A moment bootstrap for the ionic Hubbard model on the honeycomb bilayer at n = 1

Spin-½ electrons move on an infinite two-dimensional lattice with sites A, B, C and D in each cell. Each cell's bonds, with the far end's cell offset in brackets, are of two types:
  α: A–B, C–D, B–A(1,0), D–C(1,0), B–A(0,1), D–C(0,1), with t = 1
  β (between the layers): A–C, B–D, with t = 0.7
Each site has four bonds.

  H = −Σ_bonds t T_ij + Σ_sites [(U/2) q_i² + ε q_i],

with T_ij = Σ_σ (c†_iσ c_jσ + h.c.) and q_i = n_i − 1. Here U = 4; ε = 0.5 on A and D; ε = −0.5 on B and C. There is n = 1 electron per site, and e is the ground-state energy per site. Which families of operators raise the lower bound on e most?

Bounds on e are rounded outwards (lower ones down, upper ones up). Gaps and percentages come from the rounded bounds.

For any operators O_a, the matrix ⟨O_a† O_b⟩ is positive semidefinite. The expectation values (moments) of a ground state averaged over the symmetries of H, particle–hole included, obey this. So the least energy of all symmetric moments that do, and that have the given density, is a lower bound, which a sum of squares certifies. Sites are named by position, so B10 is site B of cell (1,0). The equations of motion
  [c↑(A11), H] = −[c↑(B01) + c↑(B10) + c↑(B11)] + 0.5 c↑(A11) + 4(n↓(A11) − ½) c↑(A11) − 0.7 c↑(C11),
  [c↑(B00), H] = −[c↑(A00) + c↑(A01) + c↑(A10)] − 0.5 c↑(B00) + 4(n↓(B00) − ½) c↑(B00) − 0.7 c↑(D00)
suggest which O to try.

Positive density matrices on single bonds, kept throughout, give e ≥ −2.8519. At that optimum the amplitudes g = ⟨c†_i↑ c_j↑⟩ around site A have Σg² = 4 × 0.4816² ≈ 0.928, above Pauli's limit ⟨n↑⟩(1 − ⟨n↑⟩) = 0.462 × 0.538 ≈ 0.249. Operators are taken from windows: those of radius 0 to 3, counted in bonds, around the sites A00 B00 A01 hold 3, 11, 25 and 45 sites. Taking as O every c_i and c†_i in the largest window gives −1.4917. That optimum has Σg² = 3 × 0.248² + 0.091² ≈ 0.193. The site is empty, spin up, spin down or doubly occupied with probabilities 0.049, 0.4655, 0.4655 and 0.020, for which Cauchy–Schwarz allows 0.4655(√0.049 + √0.020)² ≈ 0.061, so no state has these moments. Adding b_iσ = (2n_i,−σ − 1)c_iσ gives −0.9971. With windows of radius 0, 1, 2 and 3 this bound is −2.0142, −1.0588, −1.0085 and −0.9971.

Upper bounds come from trial states. Uncorrelated sites, filled at random so as to minimize just the on-site terms, have energy 0. A Hartree–Fock state (local spins up to 0.33, hardly any net spin) gives e ≤ −0.7587. Separate strips holding 7/8 of the bonds, in matrix-product states of bond dimension 120, give e ≤ −0.7129. A gap is the distance from a lower bound to −0.7587, relative to the energy 0.7587 gained over the uncorrelated sites.

Each round now tries every remaining family and keeps the best. One-site operators fill the window of radius 2, and the others that of radius 1, which has 12 bonds. Here a pair i, j is a bond; a triple i, j, k is any three connected sites; l is two bonds from i; S is the spin. Adjoints and all spin components are included. The 4-site ρ is the density matrix of the sites A00 B00 C00 D00. A ground state also has ⟨[H, O]⟩ = 0, which is tried for number-conserving O of low degree whose equation needs no new moments. Trials above a size limit were skipped. Each entry is the rise of the rounded lower bound, in percent of the distance 0.2384 from −0.9971 to the upper bound, and 0 stands for anything under 0.05.
family | new moments at first | round 1 | round 2 | round 3
{n_i, n_i², S_i, c†_i c_j} | 211 | 0 | 0 | 0
{c_i c_i, c_i c_j} | 75 | 0 | 0 | 0
q_i c_j | 189 | 6.0 | 0.6 | 0.4
S_i c_j | 230 | 23.1 | kept | kept
c†_i c_j c_j | 189 | 0.8 | 0.2 | 0.3
S_i S_j | 43 | 0 | 0 | 0
q_i b_j | 189 | 4.0 | 0 | 0.2
c_i c_j c_k | 334 | 0 | 0 | 0
c†_i c_l | 171 | 0 | 0 | 0
q_i c_l | 405 | 0.7 | 0.2 | not tried
S_i c_l | 521 | 6.8 | 3.8 | kept
4-site ρ | 275 | 0 | 0.4 | 0
⟨[H, O]⟩ = 0 | 0 | 0.1 | 0.2 | 0.1
Most of what q_i c_j offered in round 1 is also supplied by S_i c_j. Most of what q_i b_j offered in round 1 is also supplied by S_i c_j.

In the ladder each row adds to those above it. The last columns are some uncertified means at one optimum. Sums and limits use their unrounded values.
added | moments | largest matrix | seconds for this solve alone | lower bound | gap | q_i² on A and D | q_i² on B and C | T_ij on α | T_ij on β | S_i·S_j on α | Σg² | its Cauchy–Schwarz limit
bonds only | 18 | 4 | <0.1 | −2.8519 | 276% | 0.375 | 0.375 | 1.926 | 1.926 | −0.469 | 0.928 | 0.232
c_i | 50 | 45 | <0.1 | −1.4917 | 97% | 0.069 | 0.069 | 0.992 | 0.366 | −0.698 | 0.193 | 0.061
b_i | 120 | 90 | 0.2 | −0.9971 | 31% | 0.223 | 0.223 | 0.848 | 0.369 | −0.406 | 0.143 | 0.167
S_i c_j | 350 | 114 | 0.6 | −0.9421 | 24% | 0.260 | 0.260 | 0.869 | 0.334 | −0.227 | 0.148 | 0.187
S_i c_l | 1086 | 154 | 4 | −0.9331 | 23% | 0.267 | 0.267 | 0.872 | 0.330 | −0.208 | 0.149 | 0.190
q_i c_j | 1462 | 178 | 6 | −0.9322 | 23% | 0.267 | 0.267 | 0.872 | 0.330 | −0.208 | 0.149 | 0.190
A spin with four neighbours has Σ_j S_i·S_j ≥ −1.5. In the row 'b_i', site A holds a spin with probability 0.778, which allows −1.167, yet the sum is −1.463. The later rows respect this to 0.01 at that site.

From the bound −0.9322 after round 3, leaving out c_i costs 0.2232; b_i costs 0.1546; S_i c_j costs 0.0343; S_i c_l costs 0.0085; q_i c_j costs 0.0009.

The gap 0.1735 of the best bound splits among the terms of H by the difference of their uncertified means:
term | coefficient per site | mean in the bound | in the best trial state | part of the gap
q_i² on A and D | 1 | 0.2666 | 0.2861 | 0.020
q_i on A and D | 0.25 | −0.0848 | −0.0761 | 0.002
q_i² on B and C | 1 | 0.2666 | 0.2861 | 0.020
q_i on B and C | −0.25 | 0.0848 | 0.0761 | 0.002
T_ij on α bonds | −1.5 | 0.8715 | 0.7739 | 0.146
T_ij on β bonds | −0.35 | 0.3304 | 0.3775 | −0.016

Result: −0.9322 ≤ e ≤ −0.7587, a gap of 23%.